Consistent marginals for a spin-(½, 5/2, ½) Heisenberg strip with three sites, two triangles and three squares per cell

Each cell n ∈ ℤ has spins aₙ, bₙ and cₙ of lengths ½, 5/2 and ½ (ħ = 1), and

H = Σₙ [aₙ·bₙ − aₙ·cₙ − aₙ·aₙ₊₁ − bₙ·cₙ − bₙ·bₙ₊₁ − bₙ·cₙ₊₁ − cₙ·aₙ₊₂].

Bound the ground-state energy per cell, e, by requiring a cluster's density matrix to look translation invariant.

Gaps and percentages come from the printed, rounded numbers, unless stated otherwise.

On the consecutive sites b₁, c₁, a₂, b₂, c₂, a₃ (written b₁…a₃), sharing each term equally among its copies gives

K = a₂·b₂ − a₂·c₂ − a₂·a₃ − (1/2) (b₁·c₁ + b₂·c₂) − b₁·b₂ − b₁·c₂ − c₁·a₃,

whose translates add up to H. The lowest sectors of K begin at −9.271 for total spin 4 (15 multiplets), −10.209 for 5 (11) and −10.24472 for 6 (5). So e ≥ −10.2448 (bounds are verified and rounded outwards). Averaged over translations, the true state has the same reduced density matrix (marginal) on b₁c₁a₂ and b₂c₂a₃, and minimizing ⟨K⟩ under that condition raises the bound to −10.1873. To see what matters, each row below requires one more operator to have the same mean on all its copies in the cluster. Each was picked for its gain and simplicity, from up to 13 tried at that step.

operator | copies' means in the previous optimal density matrix | e ≥ | part of the full gain so far | lost if only this row is dropped (from unrounded values)
bₙ·aₙ₊₁ | −1.19, 1.02 | −10.2112 | 58% | 19%
bₙ·cₙ | 1.05, 1.19 | −10.1886 | 98% | 21%
cₙ·aₙ₊₁ | −0.191, −0.217 | −10.1873 | 100% | 2%

The multipliers of these conditions add terms that cancel between translates. Rounded, they give the certificate

K′ = a₂·b₂ − a₂·c₂ − a₂·a₃ − 0.82 b₁·c₁ − 0.18 b₂·c₂ − b₁·b₂ − b₁·c₂ − c₁·a₃ − 0.06 b₁·a₂ + 0.06 b₂·a₃ + 0.1 c₁·a₂ − 0.1 c₂·a₃.

The lowest sectors of K′ begin at −8.458 for total spin 4, −10.1881 for 5 and −10.180 for 6. So e ≥ −10.1881. The last row's −10.1873 uses the multipliers before rounding, in a separate certificate.

Matrix-product states of bond dimension χ give e ≤ −9.936 (χ = 2), −10.002 (χ = 4), −10.014 (χ = 8) and −10.015 (χ = 16 to 32). The best product state found has −9.750, so the correlation energy is about 0.265. The table's three lower bounds impose no condition, equal means for the terms of H, and equal marginals. The gap from the third to −10.015 is given relative to the correlation energy.

best cluster tried of each length | states | no condition | terms of H | marginals | gap | time
b₁…a₃ | 576 | −10.2448 | −10.238 | −10.1873 | 65% | 0.4 s
a₁…a₃ | 1152 | −10.349 | −10.099 | −10.065 | 19% | 0.5 s
a₁…b₃ | 6912 | −10.149 | −10.071 | −10.057 | 16% | 3 s
a₁…c₃ | 13824 | −10.168 | −10.055 | −10.040 | 9.4% | 12 s

Hence −10.040 ≤ e ≤ −10.015. The lower bound comes from the marginals on a₁…c₃, by a separate certificate that is not printed. On a₁…c₃, operators outside H close 38% of the gap left at −10.055.

uncertified mean (a selection) | optimum on 6 spins | on 9 | trial state
aₙ·bₙ | −1.653 | −1.552 | −1.541
aₙ·cₙ | −0.156 | −0.195 | −0.197
aₙ·aₙ₊₁ | 0.206 | 0.229 | 0.228
bₙ·cₙ | 1.165 | 1.192 | 1.206
bₙ·bₙ₊₁ | 6.159 | 6.169 | 6.168
bₙ·cₙ₊₁ | 1.226 | 1.221 | 1.229
cₙ·aₙ₊₂ | −0.066 | −0.130 | −0.160
bₙ·aₙ₊₁ | −1.235 | −1.244 | −1.241

With coefficient g on O = aₙ·cₙ + aₙ·aₙ₊₁ + bₙ·cₙ + bₙ·bₙ₊₁ + bₙ·cₙ₊₁ + cₙ·aₙ₊₂, equal marginals within a₁…c₃ and freshly optimized trial states with χ ≤ 16 give:

g | e ≥ | e ≤ | product state | gap | ⟨O⟩ at the optimum | in the trial state
−0.25 | −3.7429 | −3.7340 | −3.3750 | 2.5% | 8.203 | 8.170
−0.5 | −5.819 | −5.802 | −5.500 | 5.6% | 8.374 | 8.351
−1 | −10.040 | −10.015 | −9.750 | 9.4% | 8.487 | 8.474
−1.5 | −14.295 | −14.265 | −14.000 | 11% | 8.531 | 8.522
−2 | −18.570 | −18.534 | −18.295 | 15% | 8.569 | 8.556